Two qubits, and two modes with transverse coupling

With Pauli matrices X, Y, Z and untruncated oscillators a and b, in units of a's quantum,
H = 0.5Z₁ + Z₂ + a†a + 1.5b†b + 0.5X₂(a + a†) + 0.5(X₁ − X₂)(b + b†).
Bound the ground energy E from below, by sums of squares and by constraints on the ground state's moments.

Bounds are rounded outwards (lower ones down, upper ones up). Gaps and percentages come from the printed numbers, unless stated otherwise.

H is real and commutes with Z₁Z₂(−1)^(a†a + b†b). A Ritz state with up to 10 quanta gives E ≤ −1.80748770, which is S ≈ 0.307 below the uncoupled level at −1.500. Dropping the squares A†A with A = 0.5X₂ + a and 1.5A†A with A = (1/3)(X₁ − X₂) + b leaves −7/12 + 0.5Z₁ + Z₂ + (1/3)X₁X₂, so E ≥ −2.1200, a gap of 1.0 S.

Any other squares A†A may be dropped too, if what remains acts on the qubits alone. Letting A combine a, a†, b, b† and qubit operators of the same symmetry gives −1.8246, closing 95% of that gap. Further terms in A, the best pair first, with the runners-up in brackets:
Z₂a and Z₂a†: −1.8154, 97% closed (in their place, the pair with X₁X₂a would reach about −1.8169 and that with Z₁Z₂a −1.8170).
X₁X₂b and X₁X₂b†: −1.8103, 99% closed (in their place, the pair with Z₁Z₂b would reach about −1.8109 and that with Z₁b −1.8112).
Y₁Y₂b and Y₁Y₂b†: −1.8091, 99% closed (in their place, the pair with Z₁b would reach about −1.8096 and that with iY₁X₂b −1.8096).

Pruned and rounded, such a certificate is H = R + Σ Qᵢⱼvᵢ†vⱼ, with Q positive semidefinite and given by its lower triangle:
v = (X₁, iY₁, X₂, iY₂, a, b, b†, Z₂a, Z₂a†),
Q = [0.381; −0.25, 0.215; 0, −0.023, 0.562; −0.031, 0, −0.5, 0.542; 0, 0, 0, 0, 0.001; 0.428, −0.087, −0.389, 0.125, 0, 1.422; 0.072, −0.087, −0.111, 0.125, 0, 0, 0.078; 0.016, −0.011, −0.142, 0.359, 0, −0.051, 0.012, 0.945; −0.016, −0.011, −0.142, 0.141, 0, −0.012, 0.051, 0, 0.054].
Expanding reproduces H's terms with oscillators, for example:
X₂a: 0.359 + 0.141 = 0.5
X₁b: 0.428 + 0.072 = 0.5
X₂b: −0.389 − 0.111 = −0.5
a†a: 0.001 + 0.945 + 0.054 = 1
b†b: 1.422 + 0.078 = 1.5
iY₂a: 0.142 − 0.142 = 0
iY₁b: 0.087 − 0.087 = 0
iY₂b: −0.125 + 0.125 = 0
X₁Z₂a: 0.016 − 0.016 = 0
iY₁Z₂a: 0.011 − 0.011 = 0
What remains is R = −1.832, so E ≥ −1.832. This short version closes 92% of the first gap.

Allowing every A that is linear in the oscillators is the same as minimizing ⟨H⟩ over moments of degree 2 with all ⟨A†A⟩ ≥ 0, and gives −1.80775. An eigenstate also has ⟨[H, O]⟩ = 0, which that optimum violates. Of the most violated cases, these four gain most, with shares from unrounded bounds:
[H, X₁X₂a²] = −X₁a − 2X₁X₂a² + 2iX₁Y₂a² + iY₁X₂a² has the mean −0.016. Imposed alone, it closes 8.7% of what is left.
[H, iY₁a] = −0.5iY₁X₂ + X₁a − iY₁a − Z₁ab − Z₁b†a has the mean −0.0029. Imposed alone, it closes 1.1% of what is left.
[H, X₁X₂b†a] = −0.5(X₁a − X₂a + X₁b†) + 0.5X₁X₂b†a + 2iX₁Y₂b†a + iY₁X₂b†a has the mean 0.0010. Imposed alone, it closes 1.0% of what is left.
[H, Z₁X₂a] = −0.5Z₁ − Z₁X₂a + 2iZ₁Y₂a − i(Y₁X₂ab + Y₁X₂b†a) has the mean −0.0026. Imposed alone, it closes under 1% of what is left.
A ground state has ⟨O†[H, O]⟩ ≥ 0 as well, since O cannot lower its energy. The cases that limit the fourth moments are
O = a²: ⟨X₂a†²a + 2a†²a²⟩ ≤ 0.
O = ab: ⟨0.5(X₁a†b†a − X₂a†b†a + X₂a†b†b) + 2.5a†b†ab⟩ ≤ 0.
O = b²: ⟨X₁b†²b − X₂b†²b + 3b†²b²⟩ ≤ 0.

In the table O runs over the products whose commutator fits the degree, and ⟨Oᵢ†[H, Oⱼ]⟩ is a positive matrix.
constraints | moments | lower bound | gap/S | time
degree 2: squares | 65 | −1.80775 | 8.5e-4 | 20 ms
and [H, O] | 65 | −1.80759 | 3.3e-4 | 30 ms
and O†[H, O] | 65 | −1.807579 | 3.0e-4 | 70 ms
degree 4: squares alone | 291 | −1.80775 | 8.5e-4 | 0.2 s
and O†[H, O] for O = a², ab, b² | 291 | −1.8074929 | 1.7e-5 | 0.2 s
and [H, O] | 291 | −1.8074896 | 6.2e-6 | 0.2 s
and O†[H, O] | 291 | −1.80748771* | 3.3e-8 | 0.9 s
*Proved, but the solver was too inaccurate to tell whether these constraints give more.
Squares of degree 4 alone gain nothing, as their quartic terms cannot cancel. The solver's residuals are bounded with the ground state's ‖aᵏψ‖ ≤ 0.5ᵏ and ‖bᵏψ‖ ≤ (2/3)ᵏ, which follow from taking those powers for O. Maximizing ⟨H⟩ under the last row's constraints gives E ≤ −1.8074877 with no trial state.

With ⟨H⟩ held below the Ritz bound, the sixth row encloses these moments of the equal mixture of ground states:
moment | first row's optimum (uncertified) | proved
⟨Z₁⟩ | −0.873 | [−0.8729, −0.8728]
⟨Z₂⟩ | −0.858 | [−0.8584, −0.8583]
⟨X₂a⟩ | −0.219 | [−0.2176, −0.2175]
⟨X₁b⟩ | −0.291 | [−0.2902, −0.2901]
⟨X₂b⟩ | 0.246 | [0.2460, 0.2461]
⟨a²⟩ | 0.109 | [0.1087, 0.1088]
⟨a†a⟩ | 0.056 | [0.0557, 0.0558]
⟨b†b⟩ | 0.124 | [0.1235, 0.1236]